Quenched free energy of a disordered hard-core gas on a chain

No two neighbouring sites of an infinite chain may both be occupied. A step adds a site, with weight u if occupied or v if empty. Steps are independently of type A with (u, v) = (3, 1) or B with (u, v) = (1, 3), equally likely. Bound γ = lim ⟨ln Z⟩/N = −βf per step.

Bounds are rounded outwards (lower ones down, upper ones up), and the gaps between them come from the printed numbers.

The state is the last site, empty or occupied. From the old state (row) to the new (column), the transfer matrices are A = [1 3; 1 0] and B = [3 1; 3 0].

By Jensen, averaging Z itself bounds γ from above: (1/2)A + (1/2)B = [2 2; 2 0] has the characteristic polynomial λ² − 2λ − 4 and top eigenvalue 1 + √5 ≈ 3.2361, so γ ≤ 1.1744. Multiplying each type's matrix by some c > 0 only adds ⟨ln c⟩ to γ, but can improve this annealed bound (Morita). Annealing shifts the types' frequencies to 0.388 and 0.612, and c = (5, 3) counters that. It gives [7 9; 7 0], with eigenvalue (7 + √301)/2 ≈ 12.1747, and subtracting (1/2) ln 5 + (1/2) ln 3 leaves γ ≤ 1.1454. Such weights on runs of 2, 3 and 4 steps give 1.14223, 1.141786 and 1.141706. From below, ln Z is convex in the entries' logarithms, so each entry may be replaced by its geometric mean: [1.73205 1.73205; 1.73205 0] has eigenvalue 2.8025, and γ ≥ 1.0305.

End the product of matrices with the column e = (2, 1), which doesn't change γ. A step M after the k steps W multiplies Z by a weighted mean of the ratios of WMe's components to We's, whatever came earlier. So the mean logarithms of the least and greatest ratio bound γ.
k = 0: Ae = (5, 2): 2 to 5/2; Be = (7, 6): 7/2 to 6. So (1/2) ln 2 + (1/2) ln(7/2) ≤ γ ≤ (1/2) ln(5/2) + (1/2) ln 6, or 0.972 ≤ γ ≤ 1.355.
k = 1: AAe = (11, 5): 11/5 to 5/2; ABe = (25, 7): 7/2 to 5; BAe = (17, 15): 17/7 to 5/2; BBe = (27, 21): 7/2 to 27/7. So (1/4) ln(11/5) + (1/2) ln(7/2) + (1/4) ln(17/7) ≤ γ ≤ (1/2) ln(5/2) + (1/4) ln 5 + (1/4) ln(27/7), or 1.045 ≤ γ ≤ 1.198.
k = 2: AAAe = (26, 11): 11/5 to 26/11; AABe = (46, 25): 46/11 to 5; ABAe = (62, 17): 17/7 to 62/25; ABBe = (90, 27): 18/5 to 27/7; BAAe = (38, 33): 11/5 to 38/17; BABe = (82, 75): 82/17 to 5; BBAe = (66, 51): 17/7 to 22/9; BBBe = (102, 81): 34/9 to 27/7. So 1.120 ≤ γ ≤ 1.174.
k = 3: AAAAe = (59, 26): 59/26 to 26/11; AAABe = (121, 46): 46/11 to 121/26; AABAe = (113, 62): 113/46 to 62/25; AABBe = (171, 90): 18/5 to 171/46; ABAAe = (137, 38): 137/62 to 38/17; ABABe = (307, 82): 82/17 to 307/62; ABBAe = (219, 66): 73/30 to 22/9; ABBBe = (345, 102): 34/9 to 23/6; BAAAe = (89, 78): 89/38 to 26/11; BAABe = (163, 138): 46/11 to 163/38; BABAe = (203, 186): 203/82 to 62/25; BABBe = (297, 270): 18/5 to 297/82; BBAAe = (147, 114): 49/22 to 38/17; BBABe = (321, 246): 82/17 to 107/22; BBBAe = (249, 198): 83/34 to 22/9; BBBBe = (387, 306): 34/9 to 129/34. So 1.129 ≤ γ ≤ 1.150.

Gaps are relative to the plain annealed bound's excess over the last row's midpoint, 0.0327.
k | sequences | γ ≥ | γ ≤ | gap | time
3 | 16 | 1.129 | 1.150 | 64% | <0.01 s
4 | 32 | 1.1390 | 1.1459 | 21% | <0.01 s
5 | 64 | 1.1401 | 1.1427 | 8.0% | <0.01 s
6 | 128 | 1.14134 | 1.14223 | 2.7% | <0.01 s
7 | 256 | 1.14149 | 1.14182 | 1.0% | <0.01 s
8 | 512 | 1.14164 | 1.14176 | 0.37% | <0.01 s
10 | 2,048 | 1.141683 | 1.141699 | 0.049% | 0.02 s
12 | 8,192 | 1.1416887 | 1.1416906 | 0.0058% | 0.05 s
14 | 32,768 | 1.14168935 | 1.14168960 | 0.00076% | 0.2 s

The periodic chain AB = [12 1; 3 1] grows at 1.2534 per step, above γ. Long pure stretches, with eigenvalues (1 + √13)/2 and (3 + √21)/2, give 1.0834, below γ.